Sharing out the kinetic energy in H₈⁷⁺ as a piece of the simple cubic lattice

Nuclei 1–8, each of charge 1, are fixed at (0,0,0), (0,0,1), (0,1,0), (1,0,1), (1,1,0), (1,1,1), (1,2,0) and (2,1,1), in units of 0.6. An electron in ℝ³, at distances r₁, …, r₈ from them, has H = −½Δ − 1/r₁ − … − 1/r₈ in atomic units. How well do fragments of fewer than 8 nuclei bound its ground energy E from below?

Bounds are rounded outwards (lower ones down, upper ones up). Gaps, and the percentages of them closed, come from the printed bounds.

The point group C₂ makes the sites within {1,2}, {3,4}, {5,6} and {7,8} equivalent. The distances are
site | to 1 | to 2 | to 3 | to 4 | to 5 | to 6 | to 7 | to 8
1 | 0 | 0.6 | 0.6 | 0.849 | 0.849 | 1.04 | 1.34 | 1.47
3 | 0.6 | 0.849 | 0 | 1.04 | 0.6 | 0.849 | 0.849 | 1.34
5 | 0.849 | 1.04 | 0.6 | 0.849 | 0 | 0.6 | 0.6 | 0.849
7 | 1.34 | 1.47 | 0.849 | 1.34 | 0.6 | 0.849 | 0 | 1.04

If H is an average of Hamiltonians with charges on fewer sites, E is at least the average of their ground energies, since H's ground state is a trial state for each of these fragments. If each fragment's weight is shared among its images under C₂, it's enough to match the total charges 2 on {1,2}, 2 on {3,4}, 2 on {5,6} and 2 on {7,8}. Single atoms do best with charge 8 each and the weights 1/4, 1/4, 1/4 and 1/4, which gives E ≥ −32. For more sites, a search with linear programs picks weights, and charges in steps of 0.5. Beyond pairs it skips some sets of sites, favouring the most spread out. Pairs are certified in spheroidal coordinates, larger fragments by Birman–Schwinger.

With nearest-neighbour pairs:
−½Δ − 4/r₁ − 4/r₃ (sites 0.6 apart) ≥ −16.22, weight 1/2
−½Δ − 4/r₅ − 4/r₇ (sites 0.6 apart) ≥ −16.22, weight 1/2
The charges add up: (1/2)(4) = 2 on {1,2}; (1/2)(4) = 2 on {3,4}; (1/2)(4) = 2 on {5,6}; (1/2)(4) = 2 on {7,8}. So E ≥ −(1/2)(16.22) − (1/2)(16.22) ≥ −16.22.

With all pairs:
−½Δ − 4/r₁ − 4/r₆ (sites 1.04 apart) ≥ −12.53, weight 1/2
−½Δ − 4/r₃ − 4/r₈ (sites 1.34 apart) ≥ −11.29, weight 1/2
The charges add up: (1/2)(4) = 2 on {1,2}; (1/2)(4) = 2 on {3,4}; (1/2)(4) = 2 on {5,6}; (1/2)(4) = 2 on {7,8}. So E ≥ −(1/2)(12.53) − (1/2)(11.29) ≥ −11.91.

With triples:
−½Δ − 3/r₁ − 3/r₄ − 3.5/r₇ (sites 0.849, 1.34, 1.34 apart) ≥ −11.76, weight 17/361
−½Δ − 3/r₁ − 2/r₅ − 2.5/r₆ (sites 0.849, 1.04, 0.6 apart) ≥ −10.48, weight 81/361
−½Δ − 3/r₁ − 2.5/r₆ − 2.5/r₇ (sites 1.04, 1.34, 0.849 apart) ≥ −9.82, weight 131/361
−½Δ − 3.5/r₁ − 3/r₆ − 3/r₇ ≥ −12.42, weight 10/361
−½Δ − 2.5/r₃ − 3/r₄ − 2.5/r₇ (sites 1.04, 0.849, 1.34 apart) ≥ −9.82, weight 122/361
The charges add up: (17/361)(3) + (81/361)(3) + (131/361)(3) + (10/361)(3.5) = 2 on {1,2}; (17/361)(3) + (122/361)(5.5) = 2 on {3,4}; (81/361)(4.5) + (131/361)(2.5) + (10/361)(3) = 2 on {5,6}; (17/361)(3.5) + (131/361)(2.5) + (10/361)(3) + (122/361)(2.5) = 2 on {7,8}. So E ≥ −(17/361)(11.76) − (81/361)(10.48) − (131/361)(9.82) − (10/361)(12.42) − (122/361)(9.82) ≥ −10.14.

With quadruples:
−½Δ − 1.5/r₁ − 2/r₂ − 2/r₅ − 2/r₆ (sites 0.6, 0.849, 1.04, 1.04, 0.849, 0.6 apart) ≥ −9.90, weight 36/85
−½Δ − 1.5/r₁ − 2/r₂ − 2/r₅ − 2.5/r₈ (sites 0.6, 0.849, 1.47, 1.04, 1.34, 0.849 apart) ≥ −9.33, weight 8/85
−½Δ − 1.5/r₁ − 2.5/r₂ − 2.5/r₅ − 2.5/r₈ ≥ −11.07, weight 4/85
−½Δ − 2/r₃ − 2.5/r₄ − 2/r₇ − 1.5/r₈ (sites 1.04, 0.849, 1.34, 1.34, 0.849, 1.04 apart) ≥ −9.08, weight 6/17
−½Δ − 2.5/r₃ − 2.5/r₄ − 2.5/r₇ − 2.5/r₈ ≥ −11.91, weight 7/85
The charges add up: (36/85)(3.5) + (8/85)(3.5) + (4/85)(4) = 2 on {1,2}; (6/17)(4.5) + (7/85)(5) = 2 on {3,4}; (36/85)(4) + (8/85)(2) + (4/85)(2.5) = 2 on {5,6}; (8/85)(2.5) + (4/85)(2.5) + (6/17)(3.5) + (7/85)(5) = 2 on {7,8}. So E ≥ −(36/85)(9.90) − (8/85)(9.33) − (4/85)(11.07) − (6/17)(9.08) − (7/85)(11.91) ≥ −9.78.

All 8 nuclei together, with 9 Sturmian shells each, give −9.2811 ≤ E ≤ −9.2742 in 1.5 s. Gaps are measured from −9.2742.
fragments | site sets tried | lower | gap/(−E) | previous gap closed | added time
atoms | 4 | −32 | 245% | – | –
nearest-neighbour pairs | 5 | −16.22 | 75% | 69% | 70 ms
all pairs | 16 | −11.91 | 28% | 62% | 0.3 s
triples | 16 | −10.14 | 9.3% | 67% | 25 s
quadruples | 13 | −9.78 | 5.5% | 42% | 32 s

By weight, the chosen pairs are 1.19 apart, against 0.920 over all 28 pairs. Searching again without one pair and its equivalents takes −11.91 to −12.35 for {1,6} and −12.35 for {3,8}. The pair bound lets each fragment choose its own state, with these uncertified moments:
state | ⟨−½Δ⟩ | ⟨1/r⟩ at 1,2 | ⟨1/r⟩ at 3,4 | ⟨1/r⟩ at 5,6 | ⟨1/r⟩ at 7,8
{1,6}, charges 4, 4 | 6.99 | 2.44 | – | 2.44 | –
{3,8}, charges 4, 4 | 7.16 | – | 2.30 | – | 2.30
all 8 | 2.7 | 1.39 | 1.56 | 1.83 | 1.19
On average they pay 7.08 of kinetic energy for 19.0 of attraction, where the real state pays 2.7 for 12.0.